Is there a gap in a qubit chain with the moves 010 ↔ 100 and 101 ↔ 110?

Each site of an infinite chain has the states |0⟩, |1⟩, and H = Σhᵢ, where hᵢ acts on 3 consecutive sites as P₁ + 2P₂ + P₃, with orthogonal projectors on
P₁: 3|010⟩ + 2|100⟩
P₂: 3|101⟩ − 2|110⟩
P₃: the span of |001⟩, |011⟩, |111⟩
Bound Δ, the infimum of the positive spectrum over all finite defects and domain walls between zero-energy states.

All bounds are rounded outwards (lower ones down, upper ones up). The percentage width comes from the printed bounds, as does the percentage after “at least”, which is rounded down.

The moves conserve the count N(1). Up to period 3, the repeating pattern on which no term acts is 0.

Upper bounds. H maps a finite defect in such patterns only to other shapes and positions of it, and any positive level among these is at least Δ (z is the Bloch phase per step, tried at ±1). A search of hundreds of defects for low levels gave this example:
- …000 1 000… only hops, in steps of 1. On it 13H = 26 + 6z + 6z⁻¹. At z = −1 this is 14/13.

On 4 sites, h₁+h₂ splits the strings on which it acts into connected classes:
0001: 1
0010 0100 1000: [[22,6,0], [6,13,6], [0,6,4]]/13, characteristic polynomial (x − 1)(169x² − 338x + 16), eigenvalues (13 − 3√17)/13, 1, (13 + 3√17)/13
0011 (and 2 more with this spectrum): 2
0101 0110 1001: [[27,−12,6], [−12,21,0], [6,0,17]]/13, characteristic polynomial 169x³ − 845x² + 1203x − 495, eigenvalues 0.736, 1.38, 2.88
1010 1100: [[27,−6], [−6,12]]/13, characteristic polynomial 169x² − 507x + 288, eigenvalues (39 − 3√41)/26, (39 + 3√41)/26
1011 1101 1110: [[31,−12,0], [−12,26,−12], [0,−12,21]]/13, characteristic polynomial (x − 2)(169x² − 676x + 363), eigenvalues (26 − √313)/13, 2, (26 + √313)/13

On 5 sites, h₁+h₂+h₃ has these classes:
00001: 1
00010 00100 01000 10000: [[22,6,0,0], [6,26,6,0], [0,6,13,6], [0,0,6,4]]/13, characteristic polynomial (x − 1)(169x³ − 676x² + 656x − 32), eigenvalues 0.0515, 1, 1.51, 2.44
00011: 2
00101 00110 01001 10001: [[40,−12,6,0], [−12,34,0,0], [6,0,26,6], [0,0,6,17]]/13, characteristic polynomial 2197x⁴ − 19773x³ + 61984x² − 80496x + 36376, eigenvalues 1.05, 1.77, 2.31, 3.87
00111 (and 2 more with this spectrum): 3
01010 01100 10010 10100 11000: [[36,−6,6,0,0], [−6,25,0,0,0], [6,0,26,6,0], [0,0,6,31,−6], [0,0,0,−6,12]]/13, eigenvalues 0.773, 1.52, 1.84, 2.68, …
01011 01101 01110 10011: [[40,−12,0,6], [−12,39,−12,0], [0,−12,34,0], [6,0,0,30]]/13, characteristic polynomial (x − 3)(169x³ − 1352x² + 3256x − 2424), eigenvalues 1.54, 2.18, 3, 4.28
10101 10110 11001 11010 11100: [[45,−12,−6,0,0], [−12,39,0,−12,0], [−6,0,25,0,0], [0,−12,0,35,−6], [0,0,0,−6,25]]/13, eigenvalues 1.43, 1.77, 2.12, 3.22, …
10111 11011 11101 11110: [[44,−12,0,0], [−12,39,−12,0], [0,−12,39,−12], [0,0,−12,34]]/13, characteristic polynomial 169x⁴ − 2028x³ + 8669x² − 15510x + 9720, eigenvalues 1.47, 2.40, 3.60, 4.53

A short certificate, checked exactly, is M = 0.1{h₁,h₂} + 0.9{h₂,h₃} + {h₁,h₃} + ΣᵢΣ_P aᵢ(P) g(P) Pᵢ ≥ 0, where h = Σg(P) P:
projector | g | a₁, a₂, a₃ | g − Σa
P₁ | 1 | 0.05, 0.2, −0.3 | 1.05
P₂ | 2 | 0.4, 0, 0.55 | 1.05
P₃ | 1 | 0.15, −0.22, 0.02 | 1.05
The anticommutators have total weight 1 at each distance up to 2, as in H², and farther terms commute and have products ≥ 0. So the translates of M add up to at most H² − 1.05H, and Δ ≥ 1.05.

Lower bounds. Let εₘ be the least nonzero level of m consecutive terms with open ends. Terms more than 2 apart commute, so their products are ≥ 0, and ‖h‖ ≤ 2. Squaring the block and adding its translates, as Knabe did, then gives Δ ≥ (mεₘ − 2² × 2)/(m − 2), which no length below makes positive. More flexibly, a semidefinite program makes Σᵢⱼhᵢhⱼ/(m − |i − j|) − γΣhᵢ/m + Y⊗1 − 1⊗Y ≥ 0 on the block, where Y acts on the excited states of m − 1 terms, within each class of strings that they connect. Over all translates Y cancels and only distant products are missing, so H² ≥ γH and Δ ≥ γ.
m | largest matrix | εₘ ≥ | in the class of | unknowns in Y | γ | seconds
3 | 5 | 0.0514 | 00010 | 25 | 1.07692 | 0.05
4 | 9 | 0.0516 | 000010 | – | not run | 0.01
5 | 14 | 0.0516 | 0000010 | – | not run | 0.02
6 | 28 | 0.0516 | 00000010 | – | not run | 0.03
7 | 48 | 0.0516 | 000000010 | – | not run | 0.04
8 | 90 | 0.0516 | 0000000010 | – | not run | 0.09
9 | 165 | 0.0516 | 00000000010 | – | not run | 0.2

What mattered at m = 3. Each version of that inequality is limited by a worst block state (uncertified), whose products at distance 0, 1, … add up to about the best γ, in units of its energy. With Y = 0 it has 40, 59, 1% of its energy on successive terms, whereas Y forces equal shares.
version | % of its energy in the leading parts of h | products by distance | γ
Y = 0 | P₁: 71, P₃: 29 | 1.000, −1.471, 0.166 | none
full | P₃: 93, P₁: 7 | 1.000, 0.363, −0.286 | 1.07692

So 1.07692 ≤ Δ ≤ 14/13, a width of under 0.001% of the upper bound. The level ε₉ ≤ 0.0517, with 41, 55, 4, <1, ≈0, ≈0, ≈0, ≈0, ≈0% of its energy on successive terms, lies at least 95% below Δ: the ends put it inside the bulk gap.